A bound from hypervirial identities for a three-term power-law potential in two dimensions

(a) A particle in two dimensions has H = −∇² + V with V = 9r² − r − 16/r (ħ²/2m = 1). E₀ is its lowest energy with angular momentum ℓ = 3. Bound E₀ from below using only the relations between the moments of an eigenstate.
(b) As in (a), with V = 9r² − 4r − 16/r.
(c) As in (a), with V = 9r² − 9r − 16/r.

Bounds are rounded outwards (lower ones down, upper ones up). Gaps and percentages come from the rounded numbers as printed.

(a) Writing ψ = r³e^(3iθ)f(r) makes f a radial function in 8 dimensions, with ∇²f = f″ + 7f′/r and weight r⁷.

In an eigenstate the commutator of H with rⁿ⁺¹ d/dr averages to zero. Eliminating f′² by the equation of motion leaves E⟨rⁿ⟩ = ⟨rⁿV + rⁿ⁺¹V′/(2n + 2)⟩ − (n(n − 6)(n + 6)/(4(n + 1)))⟨rⁿ⁻²⟩. A combination of these reads E⟨w⟩ = ⟨wU⟩, and if its weight w(r) is positive then E ≥ inf U.

Here
  n = 0: E = ⟨18r² − 3r/2 − 8/r⟩
  n = 1: E⟨r⟩ = ⟨27r³/2 − 5r²/4 − 12 + 35/(8r)⟩
The weight w = r + 1/10 gives wU = 27r³/2 + 11r²/20 − 3r/20 − 12 + 143/(40r), and
  r(10r + 1)(U + 21/4) = 135r⁴ + 11r³/2 + 51r² − 459r/4 + 143/4 = (r − 1/2)²(135r² + 281r/2 + 6127/64) + (3969/64)(r − 55/126)² ≥ 0
so E₀ ≥ −21/4 = −5.25.

Upper bound. The mean energy of any trial state is at least E₀. The state f = e^(−a²r²/2) has ⟨rⁿ⁺²⟩/⟨rⁿ⟩ = (n + 8)/(2a²) and ⟨r⟩ = 35√π/(32a), and kinetic energy 4a². So ⟨H⟩ = 4a² + 36/a² − 35√π/(32a) − 5√π·a, which has a minimum near a = 2.07, and a = 2 gives E₀ ≤ 16 + 9 − 35√π/64 − 10√π = 25 − 675√π/64 < 6.31.

So −5.25 ≤ E₀ ≤ 6.31, a gap of 66% of the kinetic energy (17.4). Numerically (uncertified) E₀ ≈ 6.031. On the same scale the lower bound misses it by 65%, and the upper by 1.6%.

(b) Here
  n = 1: E⟨r⟩ = ⟨27r³/2 − 5r² − 12 + 35/(8r)⟩
The weight w = r gives wU = 27r³/2 − 5r² − 12 + 35/(8r), and
  r²(U + 13/2) = 27r⁴/2 − 5r³ + 13r²/2 − 12r + 35/8 = (r − 1/2)²(27r²/2 + 17r/2 + 251/56) + (50/7)(r − 27/40)² ≥ 0
so E₀ ≥ −13/2 = −6.5.

Upper bound. The state f = e^(−a²r²/2) has ⟨rⁿ⁺²⟩/⟨rⁿ⟩ = (n + 8)/(2a²) and ⟨r⟩ = 35√π/(32a), and kinetic energy 4a². So ⟨H⟩ = 4a² + 36/a² − 35√π/(8a) − 5√π·a, which has a minimum near a = 2.00, and a = 2 gives E₀ ≤ 16 + 9 − 35√π/16 − 10√π = 25 − 195√π/16 < 3.4.

So −6.5 ≤ E₀ ≤ 3.4, a gap of 61% of the kinetic energy (16.2). Numerically (uncertified) E₀ ≈ 3.19. On the same scale the lower bound misses it by 60%, and the upper by 1.3%.

(c) Here
  n = 1: E⟨r⟩ = ⟨27r³/2 − 45r²/4 − 12 + 35/(8r)⟩
The weight w = r gives wU = 27r³/2 − 45r²/4 − 12 + 35/(8r), and
  r²(U + 10) = 27r⁴/2 − 45r³/4 + 10r² − 12r + 35/8 = r(r − 2/3)²(27r/2 + 27/4) + 13(r − 15/26)² + 5/104 ≥ 0
so E₀ ≥ −10.

Upper bound. The state f = e^(−a²r²/2) has ⟨rⁿ⁺²⟩/⟨rⁿ⟩ = (n + 8)/(2a²) and ⟨r⟩ = 35√π/(32a), and kinetic energy 4a². So ⟨H⟩ = 4a² + 36/a² − 315√π/(32a) − 5√π·a, which has a minimum near a = 1.87, and a = 9/5 gives E₀ ≤ 324/25 + 100/9 − 175√π/32 − 9√π < −1.57.

So −10.00 ≤ E₀ ≤ −1.57, a gap of 59% of the kinetic energy (14.2). Numerically (uncertified) E₀ ≈ −1.785. On the same scale the lower bound misses it by 58%, and the upper by 1.5%.